Exact dimer ground states of a spin-(½, ½, 1, 1) chain with two dimers per cell

Each cell n ∈ ℤ has spins aₙ, bₙ, cₙ and dₙ of lengths ½, ½, 1 and 1 (ħ = 1), in that order. With Tₙ = aₙ + bₙ and Uₙ = cₙ + dₙ,

H = D + λV, D = Σₙ [0.5 Tₙ² + Uₙ²], V = Σₙ [cₙ·Tₙ₊₁ + dₙ·Tₙ + 2 aₙ·Uₙ].

Singlets on these dimers have energy 0. Bracket the range −λ₋ ≤ λ ≤ λ₊ in which no state is lower.

Bounds are rounded outwards (lower ones down, upper ones up), but values after ≈ are rounded to the nearest. Percentages come from the printed bounds.

If C is a spin, or a sum of spins, outside a dimer of total spin T, and has length at most ℓ, then −r T²/2 ≤ C·T ≤ ℓ T²/2, with r = 1 for ℓ = ½ and ℓ + 1 otherwise, the triplet being the worst case. H ≥ 0 as long as each dimer's term in D pays for its terms in λV.

For λ > 0, the terms of V, grouped by dimer, obey (cₙ₋₁ + dₙ)·Tₙ ≥ −3 Tₙ²/2 and 2 aₙ·Uₙ ≥ −2 Uₙ²/2, so λ₊ ≥ 1/3. H is also the sum of the translates of

0.5 T₂² + 0.25 U₁² + 0.75 U₂² + λ[c₁·T₂ + d₂·T₂ + 2 a₂·U₂],

which on c₁…d₂ first turns negative at |λ| = 0.6121 for total spin 0, 0.5474 for 1, 0.7977 for 2 and 1.1577 for 3 (and no sooner for any other), so λ₊ ≥ 0.547.

Any state with ⟨λV⟩ < 0 wins once |λ| > ⟨D⟩/|⟨V⟩|. Trial states that gained little or nothing are left out. As a product state that repeats every two cells, couple a₁ + c₁ (spin 3/2) with d₁ to total spin ½, pointing up, so that ⟨a₁·d₁⟩ = −5/6, ⟨c₁·d₁⟩ = −5/3, ⟨aᶻ₁⟩ = 5/18, ⟨cᶻ₁⟩ = 5/9 and ⟨dᶻ₁⟩ = −1/3; likewise a₂ + c₂ with d₂, pointing down; point b₁ up and b₂ down. Per cell this has ⟨D⟩ = 14/9 and ⟨V⟩ = −170/81, so λ₊ ≤ 63/85 ≈ 0.7412. The best state of a finite run, with singlets elsewhere, gives λ₊ ≤ 0.7283 on c₁…d₂ (total spin 1) and 0.6674 on a₁…d₂ (0). Matrix-product states of bond dimension χ give λ₊ ≤ 1.6539/2.7873 ≤ 0.5934 (χ = 4), 1.8556/3.2420 ≤ 0.5724 (χ = 8) and 1.8029/3.1556 ≤ 0.5714 (χ = 16). Sharing each term among its copies in a cluster, equally or optimally, gives these lower bounds on λ₊:

best cluster tried of each length | equal shares | optimized | short of 0.5714 by | time
c₁…d₂ | 0.501 | 0.547 | 4.3% | 0.04 s
b₁…d₂ | 0.501 | 0.547 | 4.3% | 0.07 s
a₁…d₂ | 0.506 | 0.554 | 3.0% | 0.2 s
a₁…a₃ | 0.506 | 0.554 | 3.0% | 0.8 s
a₁…b₃ | 0.546 | 0.5657 | 1.0% | 3 s

So 0.5657 ≤ λ₊ ≤ 0.5714. The lower bound comes from the row a₁…b₃, and the upper from the state with χ = 16, by separate certificates that are not printed.

For λ < 0, the terms of −V, grouped by dimer, obey −(cₙ₋₁ + dₙ)·Tₙ ≥ −2 Tₙ²/2 and −2 aₙ·Uₙ ≥ −Uₙ²/2, so λ₋ ≥ 1/2. H is also the sum of the translates of

0.18 T₁² + 0.32 T₂² + U₁² + λ[c₁·T₂ + d₁·T₁ + 2 a₁·U₁],

which on a₁…b₂ first turns negative at |λ| = 0.8900 for total spin 0, 0.8724 for 1, 1.0109 for 2 and 1.2781 for 3 (and no sooner for any other), so λ₋ ≥ 0.872.

As a product state that repeats every two cells, couple b₁ + d₁ (spin 3/2) with c₁ to total spin ½, pointing up, so that ⟨b₁·c₁⟩ = −5/6, ⟨c₁·d₁⟩ = −5/3, ⟨bᶻ₁⟩ = 5/18, ⟨dᶻ₁⟩ = 5/9 and ⟨cᶻ₁⟩ = −1/3; likewise b₂ + d₂ with c₂, pointing down; point a₁ up and a₂ down. Per cell this has ⟨D⟩ = 14/9 and ⟨V⟩ = 34/27, so λ₋ ≤ 21/17 ≈ 1.2353. Finite runs give λ₋ ≤ 1.0699 on c₁…d₂ (total spin 1) and 0.9953 on a₁…d₂ (1). Matrix-product states give λ₋ ≤ 1.7078/1.8037 ≤ 0.9469 (χ = 4), 1.4471/1.5887 ≤ 0.9109 (χ = 8), 1.3010/1.4491 ≤ 0.8978 (χ = 16) and 1.2982/1.4488 ≤ 0.8961 (χ = 32). The shares printed above for a₁…b₂ are rounded, so its optimized bound below is higher. Clusters give these lower bounds on λ₋:

best cluster tried of each length | equal shares | optimized | short of 0.8961 by | time
a₁…b₂ | 0.835 | 0.873 | 2.6% | 0.03 s
a₁…c₂ | 0.835 | 0.873 | 2.6% | 0.04 s
a₁…d₂ | 0.677 | 0.880 | 1.8% | 0.2 s
a₁…a₃ | 0.677 | 0.880 | 1.8% | 0.7 s
a₁…b₃ | 0.788 | 0.8866 | 1.1% | 3 s

So 0.8866 ≤ λ₋ ≤ 0.8961. The lower bound comes from the row a₁…b₃, and the upper from the state with χ = 32, by separate certificates that are not printed.